Rydberg blockade on a 12-site patch of the honeycomb lattice, at detuning Δ = 2

12 atoms sit on a triangular grid of spacing 1 (dots are empty):
   1   .   .   .
 2   .   3   4
   5   6   .   .
 .   .   7   8
   9  10   .  11
 .   .   .  12
A radius of 1.9 blockades 27 pairs. No such pair may be doubly excited. In units of half the Rabi frequency, H = −Σ σˣᵢ − Δk on the allowed configurations, where k counts excited atoms and Δ = 2. Bound the lowest energy E₀.

Bounds, including those on Hψ/ψ, ⟨k⟩ and the cliques' levels, are rounded outwards (lower ones down, upper ones up). Widths come from the printed bounds.

Keeping the blockade only inside the cliques {1,2,5}, {3,4,6}, {7,9,10}, {8,11,12} enlarges the space, which can only lower the energy. Each clique is then a superatom whose drive grows as √size, with lowest level −(2 + √(4 + 4×3))/2 = −3, so E₀ ≥ −4×3 = −12.

Off-diagonal elements are ≤ 0, so E₀ ≥ min Hψ/ψ for any ψ > 0 (Barta). The N(k) configurations with k excitations leave at most F(k) atoms free to be excited. Take ψ = 1ᵏ. Then Hψ/ψ (last column) is lowest for an excited set that leaves the most free:
k | N | such a set | its free atoms | F | −k − 2k − F ≥
0 | 1 | {} | {1…12} | 12 | −12
1 | 12 | {1} | {4,6…12} | 8 | −11
2 | 39 | {1,4} | {7,9,10,11,12} | 5 | −11
3 | 42 | {2,3,9} | {8,11,12} | 3 | −12
4 | 15 | {1,4,7,12} | {} | 0 | −12
So this ψ gives E₀ ≥ −12.00. From above, ψ = 1.5ᵏ weights the rows by N×2.25ᵏ ≈ 1, 27, 197, 478, 384. The unrounded weights give ⟨k⟩ ≥ 3.119, so E₀ ≤ −(2 + 2/1.5)⟨k⟩ ≤ −10.39.

Now let ψ be any function of k. Barta gives E₀ ≥ −11.75 if every ratio r(k) = ψ(k+1)/ψ(k) has F(k)r(k) ≤ 11.75 − 2k − k/r(k−1). Rounding each down:
  r(0) = 11.75/12 → 0.979
  r(1) = (11.75 − 2 − 1/0.979)/8 → 1.091
  r(2) = (11.75 − 4 − 2/1.091)/5 → 1.183
  r(3) = (11.75 − 6 − 3/1.183)/3 → 1.071
and finally 11.75 − 8 − 4/1.071 ≈ 0.015 ≥ 0. This is a tridiagonal eigenproblem with squared off-diagonals (k+1)F(k) = 12, 16, 15, 12. Rayleigh's upper bound replaces F(k) by its mean (k+1)N(k+1)/N(k), giving 12, 2²×39/12 ≈ 13.0, 3²×42/39 ≈ 9.69, 4²×15/42 ≈ 5.71.

Barta's and Rayleigh's bounds, each optimized separately, with parameters counted after symmetry and widths relative to the 2.8055 that driving provably gains below −8:
  ψ(k), from the two tridiagonal eigenvalues (4 parameters): [−11.7438, −10.4333], 47%
  a factor per excited atom (6 parameters): [−11.9517, −10.7326], 43%
  × a function of k (9 parameters): [−11.4914, −10.7395], 27%
  × a factor per free atom (15 parameters): [−10.9592, −10.7992], 5.7%
  × pair factors at distance 2 in the blockade graph (28 parameters): [−10.8777, −10.8030], 2.7%
  eigenvector (all 109 configurations): [−10.8056, −10.8055]

Eigenvectors also give E₀ ≥ −10.045 at Δ = 1.75 and −11.5955 at 2.25. By concavity in Δ, the ground state's ⟨k⟩ lies between 4(10.8055 − 10.045) = 3.042 and 4(11.5955 − 10.8055) = 3.16. So a measurement finds one of the 15 maximum independent sets with probability ≥ ⟨k⟩ − 3 ≥ 0.042 (numerically 0.37).